Raising a lower bound one operator at a time: two C–O π bonds of MnH(CO)₃ with its Mn–C7 bond stretched to 3.20 Å

MnH(CO)₃, tetrahedral at the metal, with its Mn–C7 bond stretched from 1.91 to 3.20 Å. Bond lengths in Å: C3–O4 1.15. We keep 4 electrons in 4 localized RHF/6-31G orbitals, and freeze the other 64. Filled in the mean field: 1 = π(C3–O4), 2 = π′(C3–O4). Empty: 3 = π*′(C3–O4), 4 = π*(C3–O4).

Let a_p and b_p remove an up and a down electron from orbital p, and E_pq = a_p†a_q + b_p†b_q. Then H = Σ h_pq E_pq + ½ Σ (pq|rs) (E_pq E_rs − δ_qr E_ps) is defined by these rounded integrals, with h_pq = h_qp and (pq|rs) = (qp|rs) = (rs|pq). Any others are set to zero. That can drop small repulsion integrals, apart from their mean field, which we add to h. With that and the rounding, this H is only a model of the active space. Energies are in millihartree.
h11 = −2423, h22 = −2406, h33 = −1658, h44 = −1578, h12 = −2, h13 = −2, h14 = 311, h23 = 323, h24 = −2, h34 = 18
(11|11) = 644, (11|22) = 582, (11|33) = 476, (11|44) = 485, (22|22) = 628, (22|33) = 510, (22|44) = 455, (33|33) = 547, (33|44) = 488, (44|44) = 516
(12|12) = 27, (13|13) = 13, (14|14) = 130, (23|23) = 143, (24|24) = 12, (34|34) = 21
(11|12) = 2, (11|14) = −123, (11|23) = −107, (11|34) = −5, (22|14) = −98, (22|23) = −118, (22|34) = −5, (33|14) = 9, (33|23) = 19, (33|34) = −4, (44|14) = 22, (44|23) = 18, (44|34) = −3
(12|13) = −9, (12|14) = −2, (12|23) = −2, (12|24) = −8, (12|34) = 16, (13|14) = −2, (13|24) = 13, (13|34) = 3, (14|23) = 111, (23|24) = −2, (24|34) = 4

E₀ is the lowest energy of this finite-basis H for 4 electrons with total spin 0. ⟨H⟩ is linear in the moments γ_pq = ⟨E_pq⟩ and Γ(pq|rs) = ⟨E_pq E_rs⟩ − δ_qr γ_ps, the spin-free one- and two-electron reduced density matrices (RDMs). As H is real, we can take the state to be real, with γ_pq = γ_qp and Γ(pq|rs) = Γ(rs|pq) = Γ(qp|sr). Minimizing ⟨H⟩ over all values of the moments that meet a chosen set of necessary conditions is a semidefinite program, and gives a lower bound (the variational 2-RDM method, or bootstrap).

Our operators are the excitations E_pq, the triplet excitations M_pq = √6 b_p†a_q, the singlet pairs S_pq = b_q a_p + b_p a_q, the triplet pairs T_pq = √6 a_q a_p, the hole pairs S† and T†, and c_p = √2 a_p and c†. The square roots only clear fractions. Averaging a state over all directions of its spin leaves γ and Γ unchanged, so we always do so, for trial states too. Then γ and Γ determine the averages of our operators' products. Normal ordering gives
⟨E_pq†E_rs⟩ = δ_pr γ_qs + Γ(qp|rs)
⟨M_pq†M_rs⟩ = 3δ_pr γ_qs − Γ(qp|rs) − 2Γ(qs|rp)
⟨S_pq†S_rs⟩ = Γ(pr|qs) + Γ(ps|qr)
⟨T_pq†T_rs⟩ = Γ(pr|qs) − Γ(ps|qr)
For holes, add 2δ_pq w_rs + 2δ_rs w_pq − δ_ps w_rq − δ_rq w_ps to each Γ(pq|rs), where w = δ − γ.

The N-representability conditions that we impose are:
- Sum rules, two for the number of electrons and one for the total spin: Σ γ_pp = 4, Σ_r Γ(pq|rr) = 3γ_pq and Σ_r Γ(pr|rq) = 0.
- Box bounds: 0 ≤ γ_pp ≤ 2, 0 ≤ Γ(pp|qq) ≤ 4, and any other γ is within ±1 and Γ within ±2.
- ⟨A†A⟩ ≥ 0 for each single operator A above.
- The square O†O has ⟨O†O⟩ ≥ 0 for every real combination O of the operators in a chosen basis, so that their moment matrix ⟨A†B⟩ is positive semidefinite. It has a block for each type of operator, and the constant 1 counts as type E. Complete blocks give the P (S, T), Q (S†, T†) and G (E, M) conditions.

This H is small enough to diagonalize, so we do that first. To make a trial state, we take the main kets of the exact lowest state, and optimize and round their amplitudes. This trial state, which we don't normalize, gives an upper bound. In its kets, pq creates the singlet pair a_p†b_q† + a_q†b_p†, and pp creates a_p†b_p†.
ψ = 200|11 22⟩ − 24|11 33⟩ − 21|22 44⟩ − 13|14 23⟩ + 6|11 23⟩ + 6|14 22⟩ + 5|14 33⟩ + 4|12 34⟩ + 4|23 44⟩ − 3|22 33⟩ + 2|33 44⟩
Its energy is U ≈ −6174.920, and its correlation energy, counted from its first ket, is 63. The orbitals hold 1.95, 1.95, 0.06 and 0.05 electrons, each rounded separately. By the gap we mean U minus the lower bound, and by a gain or loss a rise or fall of the lower bound. We also solve with complete blocks beforehand, and use that bound and E₀ to judge our progress and decide when to stop.

We start from 21 operators, and add 10 by a quick search that, after each solve, takes the candidate with the highest estimated gain per operator. That gives this basis:
Block E: all but E11, E13, E21, E24, E31, E42 and E43
Block M: M14, M22, M23, M32, M33, M44
Block S: S14, S22, S23, S33, S44
Block S†: S11†, S22†, S23†, S33†
Block T: T23
Block T†: T23†
Block c: c2, c3
Block c†: c2†, c3†
The bound is then −6223.4.

At each step we look for single operators or small groups that would rule out the current minimizer, and shortlist them, mainly by cheap estimates that use ψ. We try each candidate by solving again, and keep the one that raises the bound most per operator. Those that we show or work through are picked afterwards: the winner, and a sample that favours large gains and violations. Choices are made before rounding, and ties or very near ties are broken arbitrarily. Gains, losses and computed bounds follow from the rounded gaps, so a very small gain or loss shows as zero. Moments, matrix entries, weights and other diagnostics are each rounded from unrounded values, so they can disagree in the last digits, or show as zero when small. Numbers are computed in floating point unless they are called proved. Proved bounds are rounded outwards, and the windows between them come from the printed numbers, as do percentages. By the minimizer we mean the optimal moments, taken near their analytic centre if they aren't unique.

In tables, O combines the new operators, and perhaps some already in the basis, so that its square has a negative average at the minimizer.

Steps 1 to 3, showing only what we keep:
step | gap | add | O | ⟨O†O⟩ | in ψ | gain
1 | 48.5 | S34† | S22† − 0.8 S34† | −5.2 | 1.3 | 15.6
2 | 32.9 | M41 | M14 − 0.2 M41 | −0.20 | 0.062 | 11.1
3 | 21.76 | E43 | E43 − 0.4 E41 | −0.47 | 0.37 | 7.01

The dual solution is a certificate: it writes ⟨H⟩ as the bound plus nonnegative terms, such as weighted squares. A term's slack is its value in ψ, so the slacks add up to the gap and show where the bound, or ψ, falls short. In a tight certificate, an operator's square can therefore have a large weight only if the operator nearly annihilates ψ. A certificate's split into squares isn't unique, so squares that we quote in different places can come from different splits. If a square averages to −v at the minimizer, forcing it up to zero should raise the bound by about kv²/2, where k is its stiffness. A new operator often gains more than that, since it allows other squares too. One extra solve gives the stiffness of every square: 1/k = gᵀ(∇²Φ)⁻¹g, where g is the gradient of that average with respect to the independent moments, and Φ = −μ Σ log det is the interior-point solver's barrier, summed over the blocks and scalar inequalities, at the central path's point with μ = gap/200.

Step 4. The gap is 14.75. We try 38 candidates, and show 9.
Slack in each block or other part of the certificate, leaving out any that rounds to zero: box bounds 0.1, single operators 2.2, E 4.3, M 0.4, S 5.5, S† 2.3.
Terms with most slack, taking at most one from each block: the square of S14 − 0.61 S44 + 0.3 S23 − 0.2 S22 + … with weight 22 has 5.0; the square of E14 + 0.91 E23 + 0.5 E44 + 0.41 E33 + … with weight 176 has 2.7.
(a) The minimizer has Γ(13|13) = −0.25 (−0.03 in ψ; coefficient 13 in ⟨H⟩, counting every term with this moment), Γ(11|11) = 1.89, Γ(12|12) = 0.03, Γ(22|22) = 1.91, Γ(23|23) = −0.23 and Γ(33|33) = 0.030. For O = S33 + 0.1 S11 + 0.1 S22,
⟨O†O⟩ = 2Γ(33|33) + 0.02Γ(11|11) + 0.02Γ(22|22) + 0.4Γ(13|13) + 0.4Γ(23|23) + 0.04Γ(12|12) = 0.060 + 0.038 + 0.038 − 0.100 − 0.092 + 0.001 = −0.055, against 0.036 in ψ.
Adding S11 would give the enlarged matrix the lowest eigenvalue −0.12, whose eigenvector's square has stiffness 320, which suggests a gain of 2.3. It gains 2.71.
(b) The minimizer has Γ(24|24) = −0.25 (0.00 in ψ; coefficient 12 in ⟨H⟩) and Γ(13|13) = −0.25 (−0.03 in ψ; coefficient 13 in ⟨H⟩). For A = S11†, B = S22†, C = S44† and D = S33†,
⟨A†A⟩ = 4 − 4γ11 + 2Γ(11|11) = 0.08
⟨A†B⟩ = 2Γ(12|12) = 0.066, ⟨B†B⟩ = 4 − 4γ22 + 2Γ(22|22) = 0.06
⟨A†C⟩ = 2Γ(14|14) = −0.51, ⟨B†C⟩ = 2Γ(24|24) = −0.50, ⟨C†C⟩ = 4 − 4γ44 + 2Γ(44|44) = 3.79
⟨A†D⟩ = 2Γ(13|13) = −0.50, ⟨B†D⟩ = 2Γ(23|23) = −0.45, ⟨C†D⟩ = 2Γ(34|34) = 0.07, ⟨D†D⟩ = 4 − 4γ33 + 2Γ(33|33) = 3.82
So O = A + B + 0.3C + 0.2D has ⟨O†O⟩ = −0.21, against 0.18 in ψ.
Adding S44† would give eigenvalue −0.12 and stiffness 400, so we expect 2.9. It gains 3.52.
Gains from other candidates: E24 → 3.49; M12 → 0.64; M43 → 0.58; S12 → 0.09; S12† and S14† → 5.72; T12 → 0.00; T13† and T24† → 0.00.
We keep S44†, which puts a singlet pair into π*(C3–O4). To see why S11† and S44† go together, note that S11†|22 44⟩ = S44†|11 22⟩. These kets have amplitudes −21 and 200 in ψ, so they cancel in S11† + 0.1 S44†. Its square averages to 0.0050 in ψ, against 0.046 for S11† alone. The new certificate has S44† in the square of S11† + 0.59 S22† − 0.16 S23† + 0.14 S44† + …, with weight 41, and its cross terms with S44† supply 23 of the coefficient 130 of Γ(14|14) in ⟨H⟩.

Step 5. The gap is 11.23. We try 35 candidates, and show 8.
(a) The minimizer has γ24 = 0.33 (0.00 in ψ; coefficient −4 in ⟨H⟩), Γ(12|41) = −0.33 (0.00 in ψ; coefficient −4 in ⟨H⟩), γ22 = 1.93, γ44 = 0.06, Γ(11|22) = 3.75, Γ(11|24) = −0.08, Γ(11|44) = 0.04, Γ(12|21) = −1.88 and Γ(14|41) = 0.04. For O = M12 − M14,
⟨O†O⟩ = [3γ22 − 2Γ(11|22) − Γ(12|21)] + [3γ44 − 2Γ(11|44) − Γ(14|41)] − 2[3γ24 − 2Γ(11|24) − Γ(12|41)] = 0.17 + 0.06 − 2.96 = −2.73, against 0.17 in ψ.
Adding M12 would give eigenvalue −1.5 and stiffness 0.33, so we expect 0.37. It gains 0.49.
(b) The minimizer has Γ(24|33) = 0.72 (0.00 in ψ; coefficient 0 in ⟨H⟩), γ33 = 0.07, Γ(22|33) = 0.03, Γ(23|32) = 0.03, Γ(23|34) = −0.03, Γ(33|44) = 0.01 and Γ(34|43) = 0.00. For O = M23 + M43,
⟨O†O⟩ = [3γ33 − 2Γ(22|33) − Γ(23|32)] + [3γ33 − 2Γ(33|44) − Γ(34|43)] − 2[Γ(23|34) + 2Γ(24|33)] = 0.12 + 0.19 − 2.82 = −2.51, against 0.21 in ψ.
Adding M43 would give eigenvalue −1.3 and stiffness 0.73, so we expect 0.62. It gains 0.40.
(c) The minimizer has Γ(12|42) = 0.25 (0.00 in ψ; coefficient −16 in ⟨H⟩), γ11 = 1.94 and Γ(22|22) = 1.90. For O = S14† − S22†,
⟨O†O⟩ = [2 − γ11 − γ44 + Γ(11|44) + Γ(14|41)] + [4 − 4γ22 + 2Γ(22|22)] − 4Γ(12|42) = 0.08 + 0.08 − 1.00 = −0.84, against 0.11 in ψ.
Adding S14† would give eigenvalue −0.46 and stiffness 56, so we expect 5.9. It gains 3.36.
Gains from other candidates: E13 → 0.98; E24 → 3.60; E42 → 0.40; S12† and S14† → 5.97; T34 → 0.41.
We keep E24, which moves an electron from π*(C3–O4) to π′(C3–O4). Since E24 takes an electron from the nearly empty π*(C3–O4), it nearly annihilates ψ, and its square averages to only 0.0060 there. The new certificate has E24 in the square of E24 − 0.06 E12 − 0.007 E32 + 0.07 + …, with weight 129, and its cross terms with E24 supply −1.7 of the coefficient −4 of Γ(23|24) in ⟨H⟩.

Step 6. The gap is 7.63. We try 36 candidates, and show 11.
Terms with most slack: the square of E23 + 0.96 E14 + 0.49 E44 + 0.31 E33 + … with weight 181 has 2.0; the square of S12† with weight 67 has 1.5; the square of S14 + 0.96 S23 + 0.47 S44 + 0.07 S33 + … with weight 13 has 1.0.
(a) The minimizer has Γ(12|44) = 0.048 (0.00 in ψ; coefficient 0 in ⟨H⟩), Γ(22|44) = 0.111 (0.07 in ψ), γ44 = 0.057, Γ(11|44) = 0.032, Γ(14|41) = 0.03, Γ(14|42) = −0.002 and Γ(24|42) = −0.057. For O = M24 + 0.7 M14,
⟨O†O⟩ = [3γ44 − 2Γ(22|44) − Γ(24|42)] + 0.49[3γ44 − 2Γ(11|44) − Γ(14|41)] − 1.4[2Γ(12|44) + Γ(14|42)] = 0.006 + 0.038 − 0.132 = −0.088, against 0.082 in ψ.
Adding M24 would give eigenvalue −0.091 and stiffness 120, so we expect 0.50. It gains 0.44.
(b) The minimizer has Γ(11|12) = −0.04 (0.00 in ψ; coefficient 4 in ⟨H⟩) and Γ(11|22) = 3.76 (3.82 in ψ). For A = S12† and B = S11†,
⟨A†A⟩ = 2 − γ11 − γ22 + Γ(11|22) + Γ(12|21) = 0
⟨A†B⟩ = −2γ12 + 2Γ(11|12) = −0.10, ⟨B†B⟩ = 4 − 4γ11 + 2Γ(11|11) = 0.05
So O = A + 0.8B has ⟨O†O⟩ = −0.13, against 0.053 in ψ.
Adding S12† would give eigenvalue −0.12 and stiffness 0.22, so we expect less than 0.01. It gains 2.45.
Gains from other candidates: E13 → 1.13; M13 → 0.52; M34 → 0.31; S11 → 0.28; S24 → 0.27; S13† → 0.22; T12, T14 and T34 → 2.18; T14 and T34 → 0.18; T14† → 0.18.
We keep S12†, which puts a singlet pair into π(C3–O4) and π′(C3–O4). Note that S12†|14 23⟩ = S34†|11 22⟩ and S12†|12 34⟩ = −2 S34†|11 22⟩. In ψ, |14 23⟩, |12 34⟩ and |11 22⟩ have amplitudes −13, 4 and 200, so they cancel in S12† + 0.1 S34†. Its square averages to 0.0025 in ψ, against 0.023 for S12† alone. The new certificate has S12† in the square of S12† + 0.11 S34† + 0.03 S11† + …, with weight 85, and its cross terms with S12† supply 18 of the coefficient 26 of Γ(13|24) in ⟨H⟩.

Step 7. The gap is 5.18. We try 34 candidates, and show 10.
Terms with most slack: the square of E23 + 0.92 E14 + 0.46 E44 + 0.33 E33 + … with weight 186 has 1.6; the square of S14 + 0.9 S23 + 0.47 S44 + 0.07 S33 + … with weight 14 has 1.0; the square of S11† + 0.62 S22† − 0.22 S23† + 0.13 S44† + … with weight 44 has 0.6.
(a) The minimizer has Γ(13|42) = −0.05 (0.00 in ψ; coefficient 26 in ⟨H⟩). For A = T14† and B = T23†,
⟨A†A⟩ = 6 − 3γ11 − 3γ44 + Γ(11|44) − Γ(14|41) = 0
⟨A†B⟩ = Γ(12|43) − Γ(13|42) = 0.050, ⟨B†B⟩ = 6 − 3γ22 − 3γ33 + Γ(22|33) − Γ(23|32) = 0.00
So O = A − B has ⟨O†O⟩ = −0.10, against 0.009 in ψ.
Adding T14† would give eigenvalue −0.050 and stiffness 120, so we expect 0.15. It gains 0.17.
(b) The minimizer has Γ(24|42) = −0.054 (−0.042 in ψ; coefficient 12 in ⟨H⟩). For A = E24 and B = E31,
⟨A†A⟩ = γ44 + Γ(24|42) = 0.0008
⟨A†B⟩ = Γ(13|24) = 0.112, ⟨B†B⟩ = γ11 + Γ(13|31) = 1.88
So O = A − 0.06B has ⟨O†O⟩ = −0.0059, against 0.0028 in ψ.
Adding E31 would give eigenvalue −0.015 and stiffness 32, so we expect less than 0.01. It gains 0.75.
(c) The minimizer has Γ(13|44) = 0.21 (0.00 in ψ; coefficient 0 in ⟨H⟩), γ33 = 0.06, γ44 = 0.05, Γ(13|31) = −0.06 and Γ(44|44) = 0.03. For O = E13 − 0.8 E44,
⟨O†O⟩ = [γ33 + Γ(13|31)] + 0.64[γ44 + Γ(44|44)] − 1.6Γ(13|44) = 0.00 + 0.05 − 0.34 = −0.29, against 0.052 in ψ.
Adding E13 would give eigenvalue −0.20 and stiffness 0.67, so we expect 0.01. It gains 0.82.
Gains from other candidates: M34 → 0.15; M43 → 0.09; S11 → 0.31; S34 → 0.12; T13 and T24 → 0.05; T14 → 0.17; T14 and T34 → 0.29.
We keep E13, which moves an electron from π*′(C3–O4) to π(C3–O4). Since E13 puts an electron into the nearly full π(C3–O4), it nearly annihilates ψ, and its square averages to only 0.0064 there. The new certificate has E13 in the square of E13 + 0.57 E24 − 0.56 E12 − 0.48 E43 + …, with weight 20, and its cross terms with E13 supply 23 of the coefficient 26 of Γ(13|42) in ⟨H⟩.

Step 8. The gap is 4.36. We try 30 candidates, and show 10.
(a) The minimizer has Γ(24|42) = −0.055 (−0.042 in ψ; coefficient 12 in ⟨H⟩), Γ(13|13) = −0.10 (−0.03 in ψ; coefficient 13 in ⟨H⟩), Γ(13|24) = 0.123 (0.08 in ψ; coefficient 26 in ⟨H⟩), γ11 = 1.94, γ33 = 0.059, γ44 = 0.056, Γ(13|31) = −0.058 and Γ(13|42) = −0.001. For O = E24 − 0.8 E13 − 0.1 E31,
⟨O†O⟩ = [γ44 + Γ(24|42)] + 0.64[γ33 + Γ(13|31)] + 0.01[γ11 + Γ(13|31)] − 1.6Γ(13|42) − 0.2Γ(13|24) + 0.16Γ(13|13) = 0.0010 + 0.0006 + 0.0188 + 0.0016 − 0.0246 − 0.0160 = −0.0186, against 0.010 in ψ.
Adding E31 would give eigenvalue −0.013 and stiffness 8100, so we expect 0.68. It gains 0.86.
(b) The minimizer has Γ(12|43) = −0.031 (−0.003 in ψ; coefficient 32 in ⟨H⟩) and γ44 = 0.056 (0.048 in ψ). For A = T14† and B = T23†,
⟨A†A⟩ = 6 − 3γ11 − 3γ44 + Γ(11|44) − Γ(14|41) = 0
⟨A†B⟩ = Γ(12|43) − Γ(13|42) = −0.030, ⟨B†B⟩ = 6 − 3γ22 − 3γ33 + Γ(22|33) − Γ(23|32) = 0.000
So O = A + B has ⟨O†O⟩ = −0.060, against 0.0024 in ψ.
Adding T14† would give eigenvalue −0.030 and stiffness 1500, so we expect 0.68. It gains 0.45.
(c) The minimizer has Γ(12|43) = −0.031 (−0.003 in ψ; coefficient 32 in ⟨H⟩), Γ(11|44) = 0.027, Γ(14|41) = 0.026, Γ(22|33) = 0.026 and Γ(23|32) = 0.026. For O = T14 + T23,
⟨O†O⟩ = [Γ(11|44) − Γ(14|41)] + [Γ(22|33) − Γ(23|32)] + 2[Γ(12|43) − Γ(13|42)] = 0.001 + 0.000 − 0.060 = −0.059, against 0.0024 in ψ.
Adding T14 would give eigenvalue −0.030 and stiffness 1500, so we expect 0.68. It gains 0.45.
Gains from other candidates: M21 → 0.11; S11, S13 and S24 → 0.28; S13 → 0.02; S14† → 0.46; S24† → 0.39; T12 and T34 → 0.23; T12† and T34† → 0.23.
We keep E31, which moves an electron from π(C3–O4) to π*′(C3–O4). Note that E24|14 23⟩ = −E31|11 22⟩ and E24|12 34⟩ = −E31|11 22⟩. In ψ, |14 23⟩, |12 34⟩ and |11 22⟩ have amplitudes −13, 4 and 200, so they cancel in E24 − 0.045 E31. Its square averages to 0.0023 in ψ, against 0.0060 for E24 alone. The new certificate has E31 in the square of E24 + 0.19 E43 + 0.15 E14 − 0.06 E31 + …, with weight 118, and its cross terms with E31 supply −2.1 of the coefficient −4 of Γ(13|14) in ⟨H⟩.

Step 9. The gap is 3.50. We try 26 candidates, and show 6.
add | lowest eigenvector of the enlarged matrix | eigenvalue −v | eigenvector's square in ψ | k | kv²/2 | gain
E21 | 0.7 E14 − 0.6 E21 − 0.3 E34 − 0.1 E43 + … | −0.034 | 0.0049 | 100 | 0.06 | 0.18
E42 | 0.8 E13 − 0.5 E24 − 0.2 E43 − 0.06 E42 + … | −0.0075 | 0.0047 | 16000 | 0.45 | 0.42
M21 | 0.8 M14 + 0.5 M21 − 0.1 M44 − 0.09 M41 + … | −0.080 | 0.034 | 8.8 | 0.03 | 0.07
S14† | 0.7 S11† − 0.5 S14† − 0.4 S23† + 0.3 S22† + … | −0.012 | 0.0089 | 3100 | 0.22 | 0.34
S24† | 0.8 S11† − 0.6 S24† + 0.1 S12† + 0.09 S44† + … | −0.075 | 0.017 | 17 | 0.05 | 0.31
T14 | 0.7 T23 + 0.7 T14 | −0.020 | 0.0012 | 1300 | 0.26 | 0.19
We keep E42, which moves an electron from π′(C3–O4) to π*(C3–O4). Note that E13|14 23⟩ = −E42|11 22⟩ and E13|12 34⟩ = −E42|11 22⟩. In ψ, |14 23⟩, |12 34⟩ and |11 22⟩ have amplitudes −13, 4 and 200, so they cancel in E13 − 0.045 E42. Its square averages to 0.0027 in ψ, against 0.0064 for E13 alone.

Step 10. The gap is 3.08. We try 26 candidates, and show 8.
Terms with most slack: the square of E23 + 0.94 E14 + 0.46 E33 + 0.45 E44 + … with weight 188 has 1.3; the square of S22† + 0.98 S11† − 0.35 S23† + 0.29 S12† + … with weight 26 has 0.37.
(a) The minimizer has Γ(12|14) = 0.04 (0.00 in ψ; coefficient −4 in ⟨H⟩). For A = E14, B = E23 and C = E21,
⟨A†A⟩ = γ44 + Γ(14|41) = 0.078
⟨A†B⟩ = Γ(14|32) = 0.076, ⟨B†B⟩ = γ33 + Γ(23|32) = 0.082
⟨A†C⟩ = Γ(12|14) = 0.042, ⟨B†C⟩ = γ13 + Γ(12|23) = −0.001, ⟨C†C⟩ = γ11 + Γ(12|21) = 0.054
So O = A − 0.8B − 0.7C has ⟨O†O⟩ = −0.025, against 0.035 in ψ.
Adding E21 would give eigenvalue −0.031 and stiffness 120, so we expect 0.06. It gains 0.23.
(b) The minimizer has Γ(11|11) = 1.918 (1.926 in ψ) and Γ(12|43) = −0.024 (−0.003 in ψ; coefficient 32 in ⟨H⟩). For A = S11†, B = S14†, C = S23† and D = S44†,
⟨A†A⟩ = 4 − 4γ11 + 2Γ(11|11) = 0.0588
⟨A†B⟩ = −2γ14 + 2Γ(11|14) = 0.0282, ⟨B†B⟩ = 2 − γ11 − γ44 + Γ(11|44) + Γ(14|41) = 0.048
⟨A†C⟩ = 2Γ(12|13) = 0.0078, ⟨B†C⟩ = Γ(12|43) + Γ(13|42) = −0.031, ⟨C†C⟩ = 2 − γ22 − γ33 + Γ(22|33) + Γ(23|32) = 0.046
⟨A†D⟩ = 2Γ(14|14) = −0.446, ⟨B†D⟩ = −2γ14 + 2Γ(14|44) = −0.091, ⟨C†D⟩ = 2Γ(24|34) = −0.011, ⟨D†D⟩ = 4 − 4γ44 + 2Γ(44|44) = 3.84
So O = A − 0.6B − 0.5C + 0.1D has ⟨O†O⟩ = −0.011, against 0.013 in ψ.
Adding S14† would give eigenvalue −0.013 and stiffness 3300, so we expect 0.28. It gains 0.37.
Gains from other candidates: M12 → 0.04; M21 → 0.06; S12, S13 and S34 → 0.12; S24† → 0.29; T14 → 0.10; T14† → 0.10.
We keep S14†, which puts a singlet pair into π(C3–O4) and π*(C3–O4).

Step 11. The gap is 2.711. We try 24 candidates.
Slack by part: single operators 0.03, E 2.04, M 0.05, S 0.03, S† 0.55, T† 0.01.
As a check, we then solve for each operator not yet in block E, with these gains: E11 → 0.000; E21 → 0.160.
And for each not yet in block M: M11 → 0.000; M12 → 0.039; M13 → 0.002; M21 → 0.055; M24 → 0.006; M31 → 0.001; M34 → 0.001; M42 → 0.000; M43 → 0.000.
And for each not yet in block S: S11 → 0.013; S12 → 0.000; S13 → 0.002; S24 → 0.003; S34 → 0.001.
And for each not yet in block S†: S13† → 0.343; S24† → 0.292.
And for each not yet in block T: T12 → 0.000; T13 → 0.000; T14 → 0.076; T24 → 0.000; T34 → 0.000.
And for each not yet in block T†: T12† → 0.000; T13† → 0.001; T14† → 0.076; T24† → 0.002; T34† → 0.000.
The best of these is also the best of our candidates. We keep S13†, which puts a singlet pair into π(C3–O4) and π*′(C3–O4).

Step 12. The gap is 2.368. We try 26 candidates, and show 9.
(a) The minimizer has Γ(12|43) = −0.017 (−0.003 in ψ; coefficient 32 in ⟨H⟩). For A = E34, B = E12, C = E21 and D = E43,
⟨A†A⟩ = γ44 + Γ(34|43) = 0.046
⟨A†B⟩ = Γ(12|43) = −0.0165, ⟨B†B⟩ = γ22 + Γ(12|21) = 0.047
⟨A†C⟩ = Γ(12|34) = −0.0488, ⟨B†C⟩ = Γ(12|12) = 0.0120, ⟨C†C⟩ = γ11 + Γ(12|21) = 0.051
⟨A†D⟩ = Γ(34|34) = 0.0096, ⟨B†D⟩ = Γ(12|34) = −0.0488, ⟨C†D⟩ = Γ(12|43) = −0.0165, ⟨D†D⟩ = γ33 + Γ(34|43) = 0.053
So O = A + 0.9B + 0.9C + 0.9D has ⟨O†O⟩ = −0.018, against 0.0020 in ψ.
Adding E21 would give eigenvalue −0.010 and stiffness 820, so we expect 0.041. It gains 0.119.
(b) The minimizer has Γ(12|43) = −0.017 (−0.003 in ψ; coefficient 32 in ⟨H⟩) and γ44 = 0.053 (0.048 in ψ). For A = T23† and B = T14†,
⟨A†A⟩ = 6 − 3γ22 − 3γ33 + Γ(22|33) − Γ(23|32) = 0
⟨A†B⟩ = Γ(12|43) − Γ(13|42) = −0.011, ⟨B†B⟩ = 6 − 3γ11 − 3γ44 + Γ(11|44) − Γ(14|41) = 0.003
So O = A + 0.9B has ⟨O†O⟩ = −0.017, against 0.0021 in ψ.
Adding T14† would give eigenvalue −0.010 and stiffness 1500, so we expect 0.075. It gains 0.079.
Gains from other candidates: M21 and M24 → 0.026; M21, M24 and M34 → 0.027; M24 → 0.012; S11 → 0.015; S24† → 0.102; T14 → 0.079; T13† and T24† → 0.004.
We keep E21, which moves an electron from π(C3–O4) to π′(C3–O4). The new certificate has E21 in the square of E24 + 0.72 E21 + 0.6 E34 − 0.35 + …, with weight 71, and its cross terms with E21 supply 103 of the coefficient 622 of γ14 in ⟨H⟩.

Step 13. The gap is 2.249. We try 15 candidates, and show 5.
Terms with most slack: the square of E23 + 0.88 E14 + 0.36 E44 + 0.36 E33 + … with weight 203 has 1.3; the square of S22† + 0.65 S11† − 0.34 S23† − 0.29 S14† + … with weight 41 has 0.27.
(a) The minimizer has Γ(12|43) = −0.010 (−0.003 in ψ; coefficient 32 in ⟨H⟩) and γ33 = 0.0587 (0.0552 in ψ). For A = T23† and B = T14†,
⟨A†A⟩ = 6 − 3γ22 − 3γ33 + Γ(22|33) − Γ(23|32) = 0.0003
⟨A†B⟩ = Γ(12|43) − Γ(13|42) = −0.0039, ⟨B†B⟩ = 6 − 3γ11 − 3γ44 + Γ(11|44) − Γ(14|41) = 0.001
So O = A + 0.9B has ⟨O†O⟩ = −0.0059, against 0.0021 in ψ.
Adding T14† would give eigenvalue −0.0033 and stiffness 10000, so we expect 0.054. It gains 0.063.
(b) The minimizer has Γ(14|22) = 0.099 (0.088 in ψ; coefficient −196 in ⟨H⟩). For A = S12†, B = S24† and C = S34†,
⟨A†A⟩ = 2 − γ11 − γ22 + Γ(11|22) + Γ(12|21) = 0.0192
⟨A†B⟩ = −γ14 + Γ(12|24) + Γ(14|22) = 0.0173, ⟨B†B⟩ = 2 − γ22 − γ44 + Γ(22|44) + Γ(24|42) = 0.039
⟨A†C⟩ = Γ(13|24) + Γ(14|23) = −0.185, ⟨B†C⟩ = −γ23 + Γ(23|44) + Γ(24|43) = −0.042, ⟨C†C⟩ = 2 − γ33 − γ44 + Γ(33|44) + Γ(34|43) = 1.91
So O = A − 0.3B + 0.1C has ⟨O†O⟩ = −0.0031, against 0.00042 in ψ.
Adding S24† would give eigenvalue −0.0031 and stiffness 10000, so we expect 0.048. It gains 0.088.
(c) The minimizer has Γ(12|43) = −0.010 (−0.003 in ψ; coefficient 32 in ⟨H⟩). For A = T14 and B = T23,
⟨A†A⟩ = Γ(11|44) − Γ(14|41) = 0.0003
⟨A†B⟩ = Γ(12|43) − Γ(13|42) = −0.0039, ⟨B†B⟩ = Γ(22|33) − Γ(23|32) = 0.001
So O = A + 0.9B has ⟨O†O⟩ = −0.0059, against 0.0021 in ψ.
Adding T14 would give eigenvalue −0.0033 and stiffness 10000, so we expect 0.054. It gains 0.063.
Gains from other candidates: M21, M24 and M31 → 0.006; S11 → 0.045.
We keep S24†, which puts a singlet pair into π′(C3–O4) and π*(C3–O4). The new certificate has S24† in the square of S12† − 0.16 S13† − 0.11 S24† + 0.09 S34† + …, with weight 101.

With 13 operators added, the bound is −6177.081 and the gap is 2.161. We stop here, because little is left to gain in this way.

To judge what completing one block would gain, we can add up kv²/2 over the negative eigenvectors that it would have at the last minimizer:
block | lowest eigenvalue | Σ kv²/2 | gain
E | 0 | 0 | 0.000
M | −0.0026 | 0.004 | 0.009
S | −0.014 | 0.13 | 0.057
T | −0.0030 | 0.048 | 0.058
T† | −0.0030 | 0.048 | 0.058
Completing every block, which gives all of P, Q and G, would leave a gap of 1.729. Adding the T1 and T2 conditions as well, ⟨O†O + OO†⟩ ≥ 0 for every cubic O, would leave 0.356.

Every eigenstate is also stationary, with ⟨[H, E_pq]⟩ = 0, which is linear in the same moments.
This is what the most violated of these conditions would have gained at step 1, where the gap was 48.5 and our choice gained 15.6:
condition | value at the minimizer | gain
⟨[H, E12]⟩ = 0 | −213 | 0.0
⟨[H, E13]⟩ = 0 | −1007 | 0.0
⟨[H, E14]⟩ = 0 | 13 | 0.0
⟨[H, E24]⟩ = 0 | −326 | 0.0
⟨[H, E34]⟩ = 0 | −170 | 0.0
Imposing them for all p and q gains 2.8 at that step, 0.001 with the final basis, and 0.000 with complete blocks.

The sum-of-squares certificate for the conditions that we chose, rounded to rational numbers and verified in exact arithmetic, proves E₀ ≥ −6177.081. These are some of its main squares:
weight | operator | slack
240 | E23 + 0.52 E14 + 0.45 E33 − 0.53 + … | 1.11
168 | E14 − 0.56 E22 − 0.31 E33 + 1.05 + … | 0.35
61 | S11† − 0.34 S14† + 0.11 S44† + 0.09 S22† + … | 0.10
51 | S22† − 0.36 S23† + 0.12 S33† − 0.07 S14† + … | 0.17
34 | E33 + 0.99 E22 − 0.25 E12 − 1.98 + … | 0.03
27 | M14 + 0.98 M23 − 0.58 M33 − 0.39 M44 + … | 0.02
The sum E22 + E33 counts the electrons in π′(C3–O4) and π*′(C3–O4) together, and that number fluctuates much less than its parts: its variance is 0.00085 in ψ, against 0.082 for E22 alone.

With the trial state, we have proved −6177.081 ≤ E₀ ≤ −6174.920, a window of 2.161, or 3.4% of ψ's correlation energy. Our earlier diagonalization gave E₀ ≈ −6175.128, so the lower bound is off by 1.953 and the upper by 0.208.